Temple and Schur bounds for Mn₅ as an edge-capped cubane

All 5 sites are Mn³⁺ (s = 2). H = Σ J Sᵢ·Sⱼ over 8 bonds (model values, cm⁻¹):
J = 8 on 2–3
J = 6 on 1–2, 1–3, 1–4, 1–5, 2–4, 2–5
J = 4 on 3–4
Bound E(S), the lowest energy of total spin S, and find the ground state's spin.

Bounds are rounded outwards (lower ones down, upper ones up), and the squared elements w and the terms of Schur's sum are rounded up. Errors and differences come from the printed numbers.

With S(…) summing spins, H is H₀ = 4 S₃·S₄ + 6 S₁·S(3,4,5) + 6 S(1,3,4,5)·S₂ plus V = 2 S₂·S₃. If S(3,4), S(3,4,5) and S(1,3,4,5) have spins a, b and c, H₀ has Kambe's levels ε = 2 a(a+1) − 3 b(b+1) + 3 S(S+1) − 60. Also 2 S₂·S₃ ≥ −2×2×(2 + 1) = −12.

By Weyl, a sector's nth level is at least its nth ε − 12; ρ is this bound for n = 2. Its first Kambe state has ⟨H⟩ = η ≥ E, where each bond of V adds J × projection factors × the dot product of the groups it joins. V's squared elements w to other states follow from 6j symbols, and only nonzero ones are listed. Temple gives E ≥ η − Σw/(ρ − η) if η < ρ. The Schur complement gives E ≥ L if L < ρ and Σ w/(ε − 12 − L) ≤ η − L.

S = 2, 65 multiplets: (a, b, c) = (4, 6, 4) at ε = −128, (3, 5, 3) at −108, (3, 5, 4) at −108, (4, 5, 3) at −92, …
  η = −128 + 2×(7/15)×(−10) = −412/3, between −137.3334 and −137.3333, and ρ = −120.
  To (3, 5, 3) at −108: w = 2²×13/11 < 4.728
  To (3, 5, 4) at −108: w = 2²×13/33 < 1.576
  To (4, 5, 3) at −92: w = 2²×13/33 < 1.576
  To (4, 5, 4) at −92: w = 2²×13/99 < 0.5253
  Temple: E ≥ −137.3334 − 8.4053/17.3333 ≥ −137.819.
  Schur: L = −137.751 works, as 4.728/17.751 + 1.576/17.751 + 1.576/33.751 + 0.5253/33.751 ≤ 0.2664 + 0.0888 + 0.0467 + 0.0156 = 0.4175 ≤ 0.4176.

S = 1, 45 multiplets: (a, b, c) = (3, 5, 3) at ε = −120, (4, 5, 3) at −104, (2, 4, 2) at −102, (2, 4, 3) at −102, …
  η = −120 + 2×(9/20)×(−8) = −127.2, and ρ = −116.
  To (4, 5, 3) at −104: w = 2²×12/25 = 1.92
  To (2, 4, 2) at −102: w = 2²×88/63 < 5.588
  To (2, 4, 3) at −102: w = 2²×352/315 < 4.47
  To (3, 4, 2) at −90: w = 2²×11/45 < 0.9778
  To (3, 4, 3) at −90: w = 2²×44/225 < 0.7823
  To (4, 4, 2) at −74: w = 2²×1/315 < 0.0127
  To (4, 4, 3) at −74: w = 2²×4/1575 < 0.01016
  Temple: E ≥ −127.2 − 13.76096/11.2 ≥ −128.429.
  Schur: L = −128.138 works, as 1.92/12.138 + 5.588/14.138 + 4.47/14.138 + 0.9778/26.138 + 0.7823/26.138 + 0.0127/42.138 + 0.01016/42.138 ≤ 0.1582 + 0.3953 + 0.3162 + 0.0375 + 0.03 + 0.0004 + 0.0003 = 0.9379 ≤ 0.938.

Diagonalization certifies −137.63915 ≤ E(2) ≤ −137.63914. Errors from that upper end, relative to η − E ≈ −137.3333 + 137.63914 = 0.30584, with Schur and Ritz keeping the lowest Kambe states exactly:
  Weyl: ≥ −140 (772%)
  Temple: ≥ −137.819 (59%)
  1 state: ≥ −137.751 (37%), ≤ −137.3333 (100%)
  3 states: ≥ −137.6480 (2.9%), ≤ −137.587 (17%)
  5 states: ≥ −137.6408 (0.54%), ≤ −137.6334 (1.9%)
  11 states: ≥ −137.63917 (<0.01%), ≤ −137.63902 (0.039%)
Second-order perturbation theory, −137.3333 − 4.728/20 − 1.576/20 − 1.576/36 − 0.5253/36 ≈ −137.707, is too low by 22% of η − E.

For other spins Weyl gives E(3) ≥ −122 from (4, 6, 4), E(0) ≥ −120 from (2, 4, 2), E(4) ≥ −98 from (4, 6, 4), and no less for the rest. So S = 2 is lowest, by between −128.138 + 137.63914 = 9.50114 and −127.2 + 137.63915 = 10.43915 cm⁻¹.